Anisotropic two-photon Rabi model with a Stark term and a Kerr term: which of two sectors lies lower

A doublet (σz = ±1, σ₊ = σ₋† = |↑⟩⟨↓|) couples to an untruncated oscillator a. In units of a's quantum,
H = a†a + 0.5σz − 0.25σz a†a + 0.02a†²a² + 0.25(a²σ₊ + a†²σ₋) + 0.6(a†²σ₊ + a²σ₋).
E₁ is the lowest energy among the states that H connects to |0,↓⟩ (no quanta), and E₂ the same for |1,↓⟩. Enclose E₂ − E₁.

Bounds are rounded outwards (lower ones down, upper ones up), and pivots are rounded down. Gaps come from the printed numbers.

First sector. a²σ₊ annihilates |0,↓⟩, and a†²σ₊ and a†²σ₋ alternately generate |0,↓⟩, |2,↑⟩, |4,↓⟩, |6,↑⟩, |8,↓⟩, …. In this chain d(n) = ⟨n|H|n⟩ and β(n) = ⟨n−1|H|n⟩², counting sites from 0.
|4j,↓⟩: d(2j) = 4j − 0.5 + 0.25(4j) + 0.02(4j)(4j−1) = 0.32j² + 4.92j − 0.5, β(2j) = 0.0625(4j)(4j−1).
|4j+2,↑⟩: d(2j+1) = (4j+2) + 0.5 − 0.25(4j+2) + 0.02(4j+2)(4j+1) = 0.32j² + 3.24j + 2.04, β(2j+1) = 0.36(4j+2)(4j+1).
Thus d = −0.5, 2.04, 4.74, 5.6, 10.62, 9.8, 17.14, 14.64, … and β = 0, 0.72, 0.75, 10.8, 3.5, 32.4, 8.25, 65.52, ….

Second sector. a²σ₊ annihilates |1,↓⟩, and a†²σ₊ and a†²σ₋ alternately generate |1,↓⟩, |3,↑⟩, |5,↓⟩, |7,↑⟩, |9,↓⟩, ….
|4j+1,↓⟩: d(2j) = (4j+1) − 0.5 + 0.25(4j+1) + 0.02(4j+1)(4j) = 0.32j² + 5.08j + 0.75, β(2j) = 0.0625(4j+1)(4j).
|4j+3,↑⟩: d(2j+1) = (4j+3) + 0.5 − 0.25(4j+3) + 0.02(4j+3)(4j+2) = 0.32j² + 3.4j + 2.87, β(2j+1) = 0.36(4j+3)(4j+2).
Thus d = 0.75, 2.87, 6.15, 6.59, 12.19, 10.95, 18.87, 15.95, … and β = 0, 2.16, 1.25, 15.12, 4.5, 39.6, 9.75, 75.6, ….

In the first sector, ψ = (50, −16, 4, −2) has Σψ² = 2776 and Σdψ² = −1250 + 522.24 + 75.84 + 22.4 = −629.52, and the links subtract 2(800√0.72 + 64√0.75 + 8√10.8) ≥ 1521, so ⟨H⟩ ≤ (−629.52 − 1521)/2776 ≤ −0.774. For any weight q > 0, a link can lower the energy by at most qψ(n)² + (β/q)ψ(n−1)², by a completed square. So H ≥ diag R, with R(n) = d(n) − q(n) − β(n+1)/q(n+1) and q(0) = 0. In the second sector, q(2j) = 0.625(4j+1) and q(2j+1) = 0.625(4j+3) give, for n ≥ 1,
R(2j) = 0.32j² + 5.08j + 0.75 − 0.625(4j+1) − 0.576(4j+2) = 0.32j² + 0.276j − 1.027,
R(2j+1) = 0.32j² + 3.4j + 2.87 − 0.625(4j+3) − 0.1(4j+4) = 0.32j² + 0.5j + 0.595.
Beyond site 3, R(n) ≥ R(4) = 0.805 ≥ x = −0.08, so there the pivots of H − x, eliminated inwards by p(n) = d(n) − x − β(n+1)/p(n+1), are at least q(n). From q(4) = 5.625, rounding down:
p(3): 6.67 − 4.5/5.625 → 5.87
p(2): 6.23 − 15.12/5.87 → 3.654
p(1): 2.95 − 1.25/3.654 → 2.607
p(0): 0.83 − 2.16/2.607 → 0.001
All are positive, so E₂ ≥ −0.08 > −0.774 ≥ E₁.

Conversely, for E₂, ψ = (20, −11, 3, −2) has Σψ² = 534 and Σdψ² = 300 + 347.27 + 55.35 + 26.36 = 728.98, and the links subtract 2(220√2.16 + 33√1.25 + 6√15.12) ≥ 767.11, so ⟨H⟩ ≤ (728.98 − 767.11)/534 ≤ −0.071. For E₁, q(2j) = 0.625(4j) and q(2j+1) = 0.9(4j+2) give
R(2j) = 0.32j² + 4.92j − 0.5 − 0.625(4j) − 0.4(4j+1) = 0.32j² + 0.82j − 0.9,
R(2j+1) = 0.32j² + 3.24j + 2.04 − 0.9(4j+2) − 0.1(4j+3) = 0.32j² − 0.76j − 0.06.
Beyond site 3, R(n) ≥ R(5) = −0.3 ≥ x = −0.777, and from q(4) = 5:
p(3): 6.377 − 3.5/5 → 5.677
p(2): 5.517 − 10.8/5.677 → 3.614
p(1): 2.817 − 0.75/3.614 → 2.609
p(0): 0.277 − 0.72/2.609 → 0.001
Hence 0.694 ≤ E₂ − E₁ ≤ −0.071 + 0.777 = 0.706.

With more digits, and the two gaps' sum relative to the splitting of about 0.699:
last site kept | E₁ | E₂ | both gaps/splitting | decided | time
1 | [−0.786, −0.757] | [−0.44, 0.00] | 0.67 | yes | 6 ms
2 | [−0.7766, −0.7693] | [−0.105, −0.045] | 0.096 | yes | 8 ms
4 | [−0.77560, −0.77537] | [−0.0777, −0.0750] | 0.0042 | yes | 8 ms
5 | [−0.775580, −0.775549] | [−0.07644, −0.07620] | 3.9e-4 | yes | 7 ms
7 | [−0.77556515, −0.77556456] | [−0.0763350, −0.0763298] | 8.3e-6 | yes | 8 ms
So 0.6992295 ≤ E₂ − E₁ ≤ 0.6992354 from the last row, against 1.25 without the coupling. The last row's upper states have ⟨a†a⟩ ≈ 0.221 and ⟨σz⟩ ≈ −0.807, against ⟨a†a⟩ ≈ 1.60 and ⟨σz⟩ ≈ −0.517 (uncertified).

With the couplings scaled by λ:
λ | E₂ − E₁
0.25 | [1.20, 1.21]
0.5 | [1.08, 1.09]
0.75 | [0.911, 0.912]
1 | [0.699, 0.700]
1.25 | [0.428, 0.429]
1.5 | [0.0281, 0.0282]
2 | [0.000000180, 0.000000182]